The occupation of 16b in 2,5-diketopiperazine from density matrices under an energy cap

2,5-Diketopiperazine, C₄H₆N₂O₂, has the SMILES O=C1CNC(=O)CN1, whose order numbers its heavy atoms. The conformer taken has these (x, y, z) in Å and their images under (x, y) → (−x, −y): O1 (−0.05, −2.69, −0.23), C2 (−0.01, −1.47, −0.11), C3 (−1.28, −0.67, 0.13), N4 (−1.15, 0.75, −0.17), H on C3 (−1.59, −0.84, 1.17), H on C3 (−2.06, −1.10, −0.51), H on N4 (−1.99, 1.31, −0.29). Ĥ is the Coulomb Hamiltonian of 8 electrons (52 more are frozen) in 8 orbitals: 14b² 14a² 15a² 15b² of Hartree–Fock (RHF) in cc-pVDZ, and the lowest 4 of the 16 virtual combinations closest to the STO-3G space. Its rounded integrals define a finite-basis problem, not the continuum one. Energies are in mEh, with totals counted from E(RHF) = −413.650 Eh. The Fock levels are 14b −439, 14a −439, 15a −412, 15b −394, 16b 256, 16a 258, 17a 459 (24% on H) and 17b 494 (36% on H). Percentages are uncertified weights of orbitals on atoms (all H together) and, below, of vectors in excitations i → a of the RHF determinant (only the largest are listed).

ψ is the lowest of 900 ¹A states (in C₂), and A is the occupation of 16b, the number of electrons in that orbital. Operators are projected on these states. Enclose ⟨A⟩ in ψ by semidefinite programs over the 580 elements of the one- and two-electron density matrices, given the electron number N, the spin S and an upper bound U on the energy. Bounds are rounded outwards. Widths are taken from the printed bounds; other table entries, intermediate steps and diagnostics use unrounded values.

The one-electron matrix of A has the rounded eigenvalues 0 (×7), 1. Filling the unrounded ones from either end with 4 pairs gives A₋ = 0 ≤ A ≤ A₊ = 2. Every state has ⟨O†O⟩ ≥ 0 for O ~ aa (D), a†a† (Q) and a†a (G), and ⟨O†O + OO†⟩ ≥ 0 for aaa (T1) and a†aa (T2). For O ~ a†a that keep its spin and spatial symmetry, the eigenstate ψ also obeys 12 Brillouin equations ⟨[Ĥ, O]⟩ = 0 (B) and, being the lowest, stability, ⟨[O†, [Ĥ, O]]⟩ ≥ 0 (St). So ⟨A⟩ lies between the extremes of A over all density matrices that pass these tests and have ⟨Ĥ⟩ ≤ U; no gap is needed. With U = −15.13, from full CI, verified dual solutions give these intervals, whose widths are in units of 0.0132, the distance from RHF's 0 to the uncertified true 0.0132:
conditions | largest block | seconds | energy ≥ | ⟨A⟩ | width
D and occupations ≤ 2 | 20 | 0.24 | −3340 | [A₋, A₊] | 150
DQ | 20 | 0.50 | −332 | [A₋, 1.63] | 120
DQG | 32 | 0.96 | −17.1 | [0.005, 0.032] | 2.0
DQG + B | 32 | 0.94 | −17.1 | [0.005, 0.032] | 2.0
DQG + T1 + T2 | 256 | 34 | −15.164 | [0.0116, 0.0150] | 0.26
DQG + T1 + T2 + B | 256 | 30 | −15.164 | [0.0116, 0.0150] | 0.26

B removes under 3% of the DQG width. It cannot raise the energy bound, since the relaxed set is closed under orbital rotations. T1 and T2 take the distance from that bound to U from 1.97 to 0.034, for which a square-root law predicts a width of 0.027×√(0.034/1.97) ≈ 0.0035; it is 0.0034. Keeping occupations between 0 and 2, DQG + B gives [0.003, 0.042] without D, [0.004, 0.037] without Q and [A₋, 1.63] without G.

On states of this N and S, with the squares O†O sorted by O's spin, the DQG certificates read, with rounded multipliers, A − 0.005 ⪰ 0.00218(U − Ĥ) + squares, whose mean in ψ includes 43% from singlet G, 22% from triplet G and 14% from singlet D; and 0.032 − A ⪰ 0.00516(U − Ĥ) + squares, whose mean in ψ includes 54% from singlet G, 16% from triplet G and 15% from singlet D. DQG's extreme one-electron density matrices (uncertified) differ most in:
element | of A | at the minimum | in ψ | at the maximum
15b–16b | 0 | 0.007 | 0.017 | 0.037
16b | 1 | 0.005 | 0.013 | 0.032
15b | 0 | 1.991 | 1.986 | 1.975
15a | 0 | 1.993 | 1.989 | 1.978
The minimum has |⟨[Ĥ, O]⟩| = 6.8 for the rotation of 15b into 16b, and a violated doublet T2 condition, led by a†(15b) a(15a) a(16a). The maximum has |⟨[Ĥ, O]⟩| = 14 for the rotation of 15b into 16b, and a violated doublet T2 condition, led by a†(16b) a(16a) a(15b).

Looser caps give these intervals, beside the extremes over genuine states under the same cap:
cap U | all ¹A states (uncertified) | DQG | DQG + B | DQG + B + St
none | – | [A₋, A₊] | [A₋, A₊] | [A₋, A₊]
0 (RHF) | [0.000, 0.077] | [A₋, 0.089] | [A₋, 0.088] | [A₋, 0.088]
−14.9 (CISD) | [0.0092, 0.0180] | [0.004, 0.033] | [0.004, 0.033] | [0.004, 0.033]
−15.13 (full CI) | [0.0126, 0.0138] | [0.005, 0.032] | [0.005, 0.032] | [0.005, 0.032]